Bounds on ground-state correlations in the spinless t–V model on the triangular necklace at n = 1/2

Spinless fermions move on an infinite one-dimensional lattice with sites A, B and C in each cell. Each cell's bonds, with the far end's cell offset in brackets, are of three types:
  α (in triangles): A–B, A–C, with t = 1, V = 4
  β (in triangles): B–C, with t = 1, V = 4
  γ (backbone): A–A(1), with t = 0.5, V = 2
Coordination numbers are 4 for A, and 2 for B and C.

  H = Σ_bonds [−t T_ij + V q_i q_j],

with T_ij = c†_i c_j + h.c. and q_i = n_i − ½. There are n = 1/2 fermions per site, or 3/2 per cell, and e is the ground-state energy per site. What can be proved about ⟨q(B0) q(C0)⟩ and ⟨q(A0)⟩ and about other local means, in any ground state averaged over the translations and point symmetries of H? Sites are named by position, so B1 is site B of cell 1.

Bounds and proved ranges are rounded outwards (lower ends down, upper ends up). Percentages and ratios come from the printed numbers.

The state's expectation values (moments) have the given density, and obey four more kinds of constraint. Minimizing and maximizing a mean over all symmetric moments that do so is a semidefinite program, whose dual certifies the range.

Positivity: ⟨O†O⟩ ≥ 0 for every O on one bond, and for all linear combinations of the following. Operators are taken from windows: those of radius 0 to 6, counted in bonds, around the sites A0 A1 hold 2, 8, 14, 20, 26, 32 and 38 sites. The largest supplies c_i. That of radius 4 supplies n_i; c†_i c_j; c_i c_j; q_i c_j. Here a pair i, j is a bond. Adjoints are included. Positivity is also imposed for all O on the sites A0 B0 C0 A1 B1 C1. These involve 641 moments and give e ≥ −0.9813.

Energy: a ground state lies below every trial state. Uncorrelated sites, filled at random, have energy 0. A Hartree–Fock state in a doubled cell (densities that differ by up to 0.65 on equivalent sites) gives e ≤ −0.9635. Matrix-product states of bond dimension 16 and 40 give e ≤ −0.9670 and −0.9672. So the moments' energy is held below −0.9672.

Stationarity: ⟨[H, O]⟩ = 0 for every number-conserving O. A search among O of low degree gave 18 independent equations with no new moments, raising the bound to −0.9810. Examples follow.
O = c†_i c_j − h.c., with i = B0, j = A0, gives after merging equivalent terms
  −2⟨q(A0)⟩ + 2⟨q(B0)⟩ − ⟨T(A0,B0)⟩ + ⟨T(B0,C0)⟩ + ⟨T(B0,A1)⟩ − 4⟨q(A1) T(A0,B0)⟩ = 0.
From the best trial state's unrounded means these terms are about −0.14, −0.07, −0.24, 0.93, −0.12 and −0.36, which cancel to two decimals. Without stationarity, the moments found at the lowest and highest ⟨q(B0) q(C0)⟩ make it 0.35 and −0.19.
O = q_k c†_i c_j − h.c., with i = B0, j = A0, k = C0, gives after merging equivalent terms
  −2⟨q(A0) q(B0)⟩ + 2⟨q(B0) q(C0)⟩ + ⟨q(A0) T(B0,C0)⟩ − ⟨q(B0) T(A0,C0)⟩ + ⟨q(B0) T(C0,A1)⟩ − 4⟨q(B0) q(A1) T(A0,C0)⟩ = 0.
From the best trial state's unrounded means these terms are about 0.035, −0.430, 0.035, 0.121, 0.060 and 0.179, which cancel to three decimals. Without stationarity, the moments found at the lowest and highest ⟨q(B0) q(C0)⟩ make it −0.18 and 0.11.

Stability: the state is a ground state of H − μN for some chemical potential μ, so ⟨O†[H − μN, O]⟩ ≥ 0. This is imposed for linear combinations of one-site operators from the window of radius 4. Since μ is unknown, they have to conserve N. For Hermitian O it is the sum rule ⟨[O, [H, O]]⟩ ≥ 0:
  O = q(B0) gives ⟨T(A0,B0)⟩ + ⟨T(B0,C0)⟩ ≥ 0.

The table has the proved ranges as constraints are added, and then as some are weakened again.
constraints | ⟨q(B0) q(C0)⟩ | ⟨q(A0)⟩ | seconds
single bonds and energy | −0.250 to 0.250 | −0.397 to 0.397 | <0.1
positivity and energy | −0.234 to −0.137 | −0.015 to 0.124 | 6
+ stationarity | −0.220 to −0.146 | 0.007 to 0.083 | 6
+ stability | −0.220 to −0.146 | 0.007 to 0.083 | 5
no energy ceiling | −0.250 to 0.250 | −0.268 to 0.365 | 4
no energy ceiling and no stability | −0.250 to 0.250 | −0.387 to 0.447 | 5
For ⟨q(B0) q(C0)⟩, stationarity narrows the range by 24%. With no ceiling it is 6.8 times as wide. For ⟨q(A0)⟩, stationarity narrows the range by 45%. With no ceiling it is 8.3 times as wide, and there stability cuts 24% of the range.

With all constraints, the proved ranges are these, beside uncertified values.
mean | bonds apart | proved range | best trial state | mean field
⟨q(A0)⟩ | 0 | 0.007 to 0.083 | 0.070 | 0.067
⟨q(B0)⟩ | 0 | −0.042 to −0.003 | −0.035 | −0.033
⟨T(B0,C0)⟩ | 1 | 0.754 to 0.939 | 0.930 | 0.933
⟨T(A0,A1)⟩ | 1 | 0.292 to 0.545 | 0.438 | 0.392
⟨T(A0,B0)⟩ | 1 | 0.215 to 0.338 | 0.242 | 0.240
⟨T(A0,A2)⟩ | 2 | −0.128 to 0.157 | −0.012 | −0.007
⟨T(A0,B1)⟩ | 2 | −0.159 to −0.065 | −0.120 | −0.105
⟨q(B0) q(C0)⟩ | 1 | −0.220 to −0.146 | −0.215 | −0.217
⟨q(A0) q(B0)⟩ | 1 | −0.052 to −0.014 | −0.018 | −0.017
⟨q(A0) q(A1)⟩ | 1 | −0.177 to −0.102 | −0.134 | −0.141
⟨q(A0) q(B1)⟩ | 2 | −0.017 to 0.025 | −0.012 | −0.013
⟨q(A0) q(A2)⟩ | 2 | 0.006 to 0.166 | 0.094 | 0.110

The ranges prove, for instance, ⟨q(A0)⟩ > ⟨q(B0)⟩, ⟨T(B0,C0)⟩ > ⟨T(A0,A1)⟩, ⟨T(B0,C0)⟩ > ⟨T(A0,B0)⟩ and ⟨q(A0) q(B0)⟩ > ⟨q(B0) q(C0)⟩. They exclude none of the mean-field values. The energy itself is known to 1.4% of the 0.9672 gained over the uncorrelated sites: −0.9810 ≤ e ≤ −0.9672.